Stretching zero-point energy of SeBr₂

Consider the 2 bonds of SeBr₂, leaving out all other motion: 1 and 2 are Se–Br (2.338 Å, a = 1.47 Å⁻¹). With Δrᵢ a bond's extension and aᵢ its Morse parameter, let xᵢ = aᵢΔrᵢ ∈ ℝ, pᵢ = −i∂/∂xᵢ and yᵢ = 1 − exp(−xᵢ). Wilson's kinetic matrix and B3LYP/def2-TZVPP force constants, rounded and without couplings under 0.4%, give symmetric matrices g and f. In cm⁻¹, H = p·gp + y·fy, with

p·gp = 0.917(p₁² + p₂²) − 0.21p₁p₂,
y·fy = 22700(y₁² + y₂²) + 5700y₁y₂.

Bound its lowest eigenvalue E. All claims are about this model, not about experiment.

Bounds, including any figure marked "at least" or "at most", are rounded outwards (lower ones down, upper ones up); within lower bounds, ε and d·η/2 are rounded up, and the bonds' energies down. The percentages below come from the printed numbers.

Uncoupled, each bond would be a Morse oscillator with energy √(gᵢᵢfᵢᵢ) − gᵢᵢ/4, in all 2·144.048 = 288.096. Since |2gᵢⱼpᵢpⱼ| ≤ ε(gᵢᵢpᵢ² + gⱼⱼpⱼ²) for ε = |gᵢⱼ|/√(gᵢᵢgⱼⱼ), and likewise for f, paying for the cross terms leaves the shares (0.885, 0.885) of the gᵢᵢ and (0.874, 0.874) of the fᵢᵢ. So E ≥ 2·126.68 = 253.36, and with one quantum in bond 1 the next level is at least 505.52.

Completing a square with any vector field F(x) gives p·gp ≥ div F − F·g⁻¹F. Take F = N(y − η) for a matrix N with diagonal d, so that div F = Σdᵢ(1 − yᵢ), and put η = f⁻¹d/2. What remains is a quadratic form, and

E ≥ tr N − d·η/2 whenever f − Nᵀg⁻¹N ⪰ 0.

For N = diag(142.4, 142.4) that matrix has the pivots 293, 17.2, and E ≥ 284.8 − 0.40. The choice N = √(gf) makes the matrix vanish. Its trace is half the sum of the harmonic frequencies 284.9, 288.1, which before their rounding is at least 286.4681. It has d = (143.23, 143.23) and η = (0.00280, 0.00280), whose unrounded values give d·η/2 ≤ 0.4015. A rounded version that passes the test exactly is N = [143.23, 0.8; 0.8, 143.23], which gives 286.058.

From above, take the product of exp(−bᵢ(1 − mᵢ)xᵢ + bᵢyᵢ), with b = (157.3, 157.3) and means ⟨y⟩ = m = (0.00282, 0.00282). Its energy is 143.84 (kinetic) + 143.90 (variances) + 0.41 (m·fm). Ritz's method multiplies it by polynomials in y. Each distance below is to the best opposite bound, 286.069183 or 286.069209, relative to the anharmonic correction 0.4015.

method | bound | distance | time
N diagonal | ≥ 284.40 | 416% | 20 ms
N full (4 entries) | ≥ 286.0666 | 0.65% | <1 ms
degree 0 (1 function) | ≤ 288.2 | 531% | 10 ms
degree 2 (6 functions) | ≤ 286.089 | 4.9% | 10 ms
degree 4 (15 functions) | ≤ 286.06946 | 0.069% | 10 ms
degree 6 (28 functions) | ≤ 286.069209 | 0.0065% | 10 ms

Temple's inequality, with the variance 0.005524 at degree 6 and the next level's bound 505.52, gives E ≥ 286.069183. That beats the full N. So 286.069183 ≤ E ≤ 286.069209 for SeBr₂, and the uncoupled value is too high by at least 2.0.

Relative to the diagonal, bonds 1 and 2 are coupled by −0.115 in g and 0.126 in f, and their y's have correlation −0.120 in the Ritz state. Ignoring it costs at most 1.7 from below (N diagonal) and at most 2.2 from above (a product).

Gaps and ratios use the printed bounds unless stated. Intermediate decimals and uncertified values are each rounded from full precision. The final lower bound is from Temple's inequality. The rounded N that is printed proves less.